Density-matrix bounds for HBePH₂ as the orbital space grows

The model geometry is Cs, with these bond lengths in Å: Be–P 2.06; Be–H1 1.34; P–H2, P–H3 1.40. Angles: P–Be–H1 180°, H2–P–Be 93°, H2–P–H3 96°. H(M) is the Coulomb Hamiltonian of 10 electrons in the 5 highest filled orbitals of restricted Hartree–Fock/cc-pVDZ and the first M − 5 of their MP2 natural virtual orbitals, with 6 inner orbitals (5 a′, 1 a″) kept full. This finite model is defined by its integrals in double precision, and its lower bounds say nothing about the continuum.

Orbitals (Cs labels; main atomic weights; outer means beyond the valence shells):
1 (a′): σ(Be–P, P–H); P 3s 61%, H2/H3 1s 27%
2 (a″): σ(P–H); H2/H3 1s 53%, P 3p 45%
3 (a′): σ(Be–H1); H1 1s 53%, Be 2s 33%
4 (a′): σ(Be–P, Be–H, P–H); P 3p 53%, H2/H3 1s 15%, H1 1s 14%
5 (a′): on P; P 3p 80%
6 (a′): σ*(Be–P, P–H); P 3p 31%, H2/H3 1s 20%, Be 2p 16%, non-valence 16%
7 (a″): σ*(P–H); P 3p 52%, H2/H3 1s 41%
8 (a′): partly outer
9 (a″): outer P d
10 (a′): σ*(Be–P, Be–H, P–H); Be 2s 34%, H2/H3 1s 17%, P 3p 14%, non-valence 11%
11 (a′): outer P d

E(M) is its lowest singlet eigenvalue, in millihartree (mEh) from the Hartree–Fock determinant Φ, at −357.1100 hartree. How tight are the lower bounds at M = 6, 7, 8, 9, 10 and 11, and does a bound for one space hold in the next?

Energy bounds are rounded outwards (lower ones down, upper ones up), and the tabulated MP2, CCSD and CCSD(T) energies towards E. The gaps and percentages that follow come from the printed numbers, and are rounded up where marked ≤.

⟨H⟩ is linear in the one- and two-electron density matrices (the moments), so its minimum under conditions that every state obeys is a lower bound, here certified in interval arithmetic. The minimizing moments are called the optimum. With annihilators a, occupations n = a†a and their total N, ⟨B†B⟩ ≥ 0 for any linear combination B of monomials aa (D), a†a† (Q) or a†a (G). For aaa (T1) or a†aa (T2), the three-electron terms cancel in ⟨B†B + BB†⟩ ≥ 0. The moments are spin-invariant, and obey the sum rules ⟨X(N − 10)⟩ = ⟨XS_z⟩ = 0 for X = 1 or a†a.

The MP2 occupations of orbitals 6 to 11 are 0.024, 0.023, 0.017, 0.015, 0.013, 0.010. Full CI gives the trial states Ψ, which are numerically exact.
M | determinants | totally symmetric singlet functions | distinct moments | E ≤
6 | C(6,5)² = 36 | 16 | 237 | −10.9131
7 | C(7,5)² = 441 | 106 | 365 | −26.8467
8 | C(8,5)² = 3,136 | 616 | 616 | −43.6713
9 | C(9,5)² = 15,876 | 2,688 | 918 | −61.787
10 | C(10,5)² = 63,504 | 9,800 | 1,391 | −72.26
11 | C(11,5)² = 213,444 | 30,744 | 2,041 | −87.85

Lower bounds, each with its gap over the correlation energy −E(M) and its seconds (– was not run):
M | DQ | DQG | DQG+T1 | DQG+T1+T2
6 | −10.9133 (≤ 0.0019%, 0.03) | −10.9132 (≤ 0.00092%, 0.05) | −10.9132 (≤ 0.00092%, 0.08) | −10.9132 (≤ 0.00092%, 0.4)
7 | −45.07 (68%, 0.05) | −27.974 (4.2%, 0.1) | −27.371 (2.0%, 0.2) | −26.8531 (0.024%, 1.5)
8 | −166.9 (282%, 0.1) | −51.72 (18%, 0.2) | −46.30 (6.0%, 0.5) | −43.8016 (0.30%, 4.6)
9 | −306 (395%, 0.3) | −77.62 (26%, 0.6) | −66.79 (8.1%, 1.5) | −62.117 (0.53%, 13)
10 | −404 (459%, 0.7) | −95.6 (32%, 1.1) | −80.84 (12%, 3.0) | –
11 | −597 (580%, 1.9) | −119.7 (36%, 2.9) | −100.36 (14%, 7.4) | –
At M = 6 there are only two holes, for which Q is exact.

At M = 7 (moments are uncertified), the DQG optimum violates T1, for example on orbitals 2 [σ(P–H)], 4 [σ(Be–P, Be–H, P–H)], 5 [on P], 6 [σ*(Be–P, P–H)] and 7 [σ*(P–H)]. Take B₁ = a₅↑a₄↓a₂↑, B₂ = a₅↑a₄↑a₂↓ and B₃ = a₇↑a₆↓a₅↑ (braces are anticommutators).
rounded mean of | Ψ | DQG
{B₁†, B₁} = n₂↑n₄↓n₅↑ + (1−n₂↑)(1−n₄↓)(1−n₅↑) = 1 − n₂↑ − n₄↓ − n₅↑ + n₂↑n₄↓ + n₂↑n₅↑ + n₄↓n₅↑ | 0.9789 | 0.9804
{B₂†, B₂} = n₂↓n₄↑n₅↑ + (1−n₂↓)(1−n₄↑)(1−n₅↑) | 0.9781 | 0.9790
{B₃†, B₃} = n₅↑n₆↓n₇↑ + (1−n₅↑)(1−n₆↓)(1−n₇↑) | 0.0024 | 0.0019
{B₁†, B₂} = [n₅↑ + (1−n₅↑)]a†₂↑a†₄↓a₄↑a₂↓ = a†₂↑a†₄↓a₄↑a₂↓ | −0.0019 | −0.0024
{B₁†, B₃} = [n₅↑ + (1−n₅↑)]a†₂↑a†₄↓a₇↑a₆↓ = a†₂↑a†₄↓a₇↑a₆↓ | −0.0313 | −0.0337
{B₂†, B₃} = [n₅↑ + (1−n₅↑)]a†₂↓a†₄↑a₇↑a₆↓ = a†₂↓a†₄↑a₇↑a₆↓ | 0.0300 | 0.0357
For B = B₁ − B₂ + 22B₃, the last column gives ⟨B†B + BB†⟩ = 0.9804 + 0.9790 + 484×0.0019 + 2×0.0024 − 44×0.0337 − 44×0.0357 = −0.1698, against 0.4252 in Ψ. Alone, this 3×3 block gives E ≥ −27.963, closing 1.0% of the gap.

At M = 7, the DQG optimum violates T2, for example on orbitals 2 [σ(P–H)], 4 [σ(Be–P, Be–H, P–H)] and 5 [on P]. Take B₁ = a†₂↓a₄↑a₂↑ and B₂ = a†₅↓a₅↑a₄↑.
rounded mean of | Ψ | DQG
{B₁†, B₁} = n₂↑(1−n₂↓)n₄↑ + (1−n₂↑)n₂↓(1−n₄↑) = n₂↓ − n₂↑n₂↓ + n₂↑n₄↑ − n₂↓n₄↑ | 0.0007 | 0.0000
{B₂†, B₂} = n₄↑n₅↑(1−n₅↓) + (1−n₄↑)(1−n₅↑)n₅↓ | 0.0008 | −0.0001
{B₁†, B₂} = −[n₄↑ + (1−n₄↑)]a†₂↑a†₅↓a₅↑a₂↓ = −a†₂↑a†₅↓a₅↑a₂↓ | 0.0002 | −0.0006
The last column's −0.0001 for B₂ is already impossible, and the cross term makes it worse. For B = B₁ + B₂, ⟨B†B + BB†⟩ = 0.0000 − 0.0001 − 2×0.0006 = −0.0013, against 0.0019 in Ψ. Alone, this 2×2 block gives E ≥ −27.948, closing 2.3% of the gap.

At M = 8, the DQG optimum violates T1, for example on orbitals 2 [σ(P–H)], 5 [on P], 6 [σ*(Be–P, P–H)], 7 [σ*(P–H)] and 8 [partly outer]. Take B₁ = a₇↑a₆↑a₂↑ and B₂ = a₈↑a₆↑a₅↑.
rounded mean of | Ψ | DQG
{B₁†, B₁} = n₂↑n₆↑n₇↑ + (1−n₂↑)(1−n₆↑)(1−n₇↑) = 1 − n₂↑ − n₆↑ − n₇↑ + n₂↑n₆↑ + n₂↑n₇↑ + n₆↑n₇↑ | 0.0001 | 0.0003
{B₂†, B₂} = n₅↑n₆↑n₈↑ + (1−n₅↑)(1−n₆↑)(1−n₈↑) | 0.0021 | −0.0005
{B₁†, B₂} = [n₆↑ + (1−n₆↑)]a†₂↑a†₇↑a₈↑a₅↑ = a†₂↑a†₇↑a₈↑a₅↑ | −0.0002 | −0.0017
The last column's −0.0005 for B₂ is already impossible, and the cross term makes it worse. For B = B₁ + B₂, ⟨B†B + BB†⟩ = 0.0003 − 0.0005 − 2×0.0017 = −0.0036, against 0.0018 in Ψ. Alone, this 2×2 block gives E ≥ −51.49, closing 2.9% of the gap.

At M = 8, the DQG optimum violates T2, for example on orbitals 2 [σ(P–H)], 4 [σ(Be–P, Be–H, P–H)], 6 [σ*(Be–P, P–H)] and 7 [σ*(P–H)]. Take B₁ = a†₆↓a₇↑a₄↑ and B₂ = a†₇↓a₇↑a₂↑.
rounded mean of | Ψ | DQG
{B₁†, B₁} = n₄↑(1−n₆↓)n₇↑ + (1−n₄↑)n₆↓(1−n₇↑) = n₆↓ − n₄↑n₆↓ + n₄↑n₇↑ − n₆↓n₇↑ | 0.0096 | 0.0064
{B₂†, B₂} = n₂↑n₇↑(1−n₇↓) + (1−n₂↑)(1−n₇↑)n₇↓ | 0.0025 | 0.0005
{B₁†, B₂} = −[n₇↑ + (1−n₇↑)]a†₄↑a†₇↓a₆↓a₂↑ = −a†₄↑a†₇↓a₆↓a₂↑ | −0.0026 | −0.0042
In the last column the cross term's size exceeds the Cauchy–Schwarz limit √(0.0064×0.0005) = 0.0018. For B = B₁ + 2B₂, ⟨B†B + BB†⟩ = 0.0064 + 4×0.0005 − 4×0.0042 = −0.0084, against 0.0092 in Ψ. Alone, this 2×2 block gives E ≥ −51.56, closing 2.0% of the gap.

The best bounds enclose the fall in E at each step. The last two columns name the first trial state that lies below the smaller space's lower bound.
step | at least | at most | undercuts DQG | undercuts DQ
6 → 7 | −10.9132 − (−26.8467) = 15.9335 | −10.9131 − (−26.8531) = 15.94 | M = 7 | M = 7
7 → 8 | −26.8531 − (−43.6713) = 16.8182 | −26.8467 − (−43.8016) = 16.9549 | M = 8 | M = 9
8 → 9 | −43.8016 − (−61.787) = 17.9854 | −43.6713 − (−62.117) = 18.4457 | M = 9 | none here
9 → 10 | −62.117 − (−72.26) = 10.143 | −61.787 − (−80.84) = 19.053 | M = 11 | none here
10 → 11 | −80.84 − (−87.85) = 7.01 | −72.26 − (−100.36) = 28.1 | none here | none here
So a bound does not carry over: the best one for M = 6, 7, 8, 9 or 10 is provably false in the next space.

Floating-point approximations, and the side of E(M) on which the bounds put them:
M | MP2 | CCSD | CCSD(T)
6 | −7.4 above | −10.9131 undecided | −10.9131 undecided
7 | −18.4 above | −26.784 above | −26.826 above
8 | −32.8 above | −43.22 above | −43.527 above
9 | −48.7 above | −60.98 above | −61.55 above
10 | −56.6 above | −71.25 above | −71.98 above
11 | −71.4 above | −86.39 above | −87.49 above
With all 36 virtual orbitals, MP2 gives −167.5.